Building a superpotential for a power-law potential, one function at a time

In the continuum in three dimensions, H = −∇² + V(r) (ħ = 1, mass ½), with V(r) = r^(3/4). Bound the lowest level E with ℓ = 0 and with ℓ = 1 by factorizing H. Errors are relative to the kinetic energy.

Bounds are rounded outwards (lower ones down, upper ones up). Errors come from the printed numbers, unless stated otherwise.

For ℓ = 0 and any φ(r), let A = d/dr − 1/r + φ. On reduced radial functions H = A†A + L, where L = V + φ′ + 2φ/r − φ², so E ≥ inf L (Barta), as A†A ≥ 0. If the solution of Au = 0 has a finite norm and energy, it gives the upper bound ⟨L⟩. Maximizing inf L is a convex problem. Of 28 candidate terms, each step adds the one that does best and can be rounded and proved in interval arithmetic, with near ties going to the shorter formula. A few of the others, picked by rank, are compared with it, using unrounded and uncertified optima. The tables give each step's bounds, L at a few radii, and the time to round and prove the lower bound. Errors are measured from the middle of the node count's interval.

1. Alone, r^(3/8) leaves an error of 24%. Using r e^(−0.2r) instead would make it about the same, and using r/√(4 + r²) instead would make it 1.3 times as large. With φ = 0.6r^(3/8), L = 1.425/r^(5/8) + 0.64r^(3/4) ≥ 1.972, tightest at r ≈ 1.6. Here u = r exp(−24r^(11/8)/55).
2. Adding r/√(25 + r²) removes 88% of the error. That gain would be 98% as large with r/(25 + r²), 1.0% with e^(−r) and under 1% with 1/r. With φ = 0.27r^(3/8) + 1.234r/√(25 + r²), L = 0.64125/r^(5/8) + 0.9271r^(3/4) + 3.702/√(25 + r²) − 0.66636r^(11/8)/√(25 + r²) − 1.522756r²/(25 + r²) − 1.234r²/(25 + r²)^(3/2) ≥ 2.092, tightest at r ≈ 1.2 and 3.3. Here u = r exp(−54r^(11/8)/275 − 1.234√(25 + r²)).
3. Adding r/√(1 + r²) removes 86% of the error. That gain would be 83% as large with r/(0.25 + r²), 1.4% with 1/(1 + r) and under 1% with 1/r. With φ = 0.057r^(3/8) + 1.45r/√(25 + r²) + 0.2078r/√(1 + r²), φ′ = 0.021375/r^(5/8) + 36.25/(25 + r²)^(3/2) + 0.2078/(1 + r²)^(3/2) and L ≥ 2.1058, tightest at r ≈ 0.36, 1.2 and 2.7.

A validated node count gives 2.1081366 < E < 2.1081367, with a kinetic energy near 0.575.
step | lower | error | upper | error | L(0.3) | L(0.97) | L(1.7) | L(2.7) | L(4) | time
1 | 1.972 | 24% | 2.120 | 2.1% | 3.284 | 2.078 | 1.976 | 2.114 | 2.409 | 9 ms
2 | 2.092 | 2.8% | 2.10852 | 0.067% | 2.444 | 2.097 | 2.098 | 2.097 | 2.100 | 40 ms
3 | 2.1058 | 0.41% | 2.108186 | 0.0086% | 2.1073 | 2.1066 | 2.1072 | 2.1058 | 2.1322 | 60 ms

Refitting without one term multiplies the final unrounded error by 28 (r^(3/8)), 49 (r/√(25 + r²)) and 6.9 (r/√(1 + r²)).

For ℓ = 1, L = V + φ′ + 4φ/r − φ².

1. Alone, r e^(−0.2r) leaves an error of 9.4%. Using r^(3/8) instead would make it 1.4 times as large, and using r/√(4 + r²) instead would make it 1.5 times as large. With φ = 0.56r e^(−0.2r), L = r^(3/4) + 2.8e^(−0.2r) − 0.112r e^(−0.2r) − 0.3136r²e^(−0.4r) ≥ 2.781, tightest at r ≈ 2.9.
2. Adding r/√(4 + r²) removes 40% of the error. That gain would be 47% as large with r e^(−0.04r²). With φ = 1.16r e^(−0.2r) − 1.19r/√(4 + r²), L = r^(3/4) + 5.8e^(−0.2r) − 0.232r e^(−0.2r) − 5.95/√(4 + r²) − 1.3456r²e^(−0.4r) + 2.7608r²e^(−0.2r)/√(4 + r²) − 1.4161r²/(4 + r²) + 1.19r²/(4 + r²)^(3/2) ≥ 2.81, tightest at r ≈ 3.2.
3. Adding r e^(−0.04r²) removes 87% of the error. That gain would be 40% as large with r^(3/8). With φ = 1.92r e^(−0.2r) − 1.6r/√(4 + r²) − 0.4232r e^(−0.04r²), φ′ = 0.384(5 − r)e^(−0.2r) − 6.4/(4 + r²)^(3/2) + 0.016928(2r² − 25)e^(−0.04r²) and L ≥ 2.8483, tightest at r ≈ 2.0 and 3.8.

A validated node count gives 2.85386 < E < 2.85387, with a kinetic energy near 0.778.
step | lower | error | upper | error | L(0.8) | L(1.7) | L(2.6) | L(3.7) | L(6) | time
1 | 2.781 | 9.4% | u ∉ L² | – | 3.010 | 2.887 | 2.790 | 2.829 | 3.450 | 20 ms
2 | 2.81 | 5.6% | u ∉ L² | – | 2.822 | 2.859 | 2.829 | 2.828 | 3.454 | 40 ms
3 | 2.8483 | 0.72% | u ∉ L² | – | 2.9639 | 2.8498 | 2.8493 | 2.8484 | 2.9582 | 70 ms

At step 3 the dual optimum (uncertified), the lowest-energy distribution that these terms can't rule out, puts probabilities 0.58 and 0.42 at r ≈ 1.93 and 3.72. Its ⟨r⟩ ≈ 2.68 and ⟨V⟩ ≈ 2.07 compare with the true 2.69 and 2.08.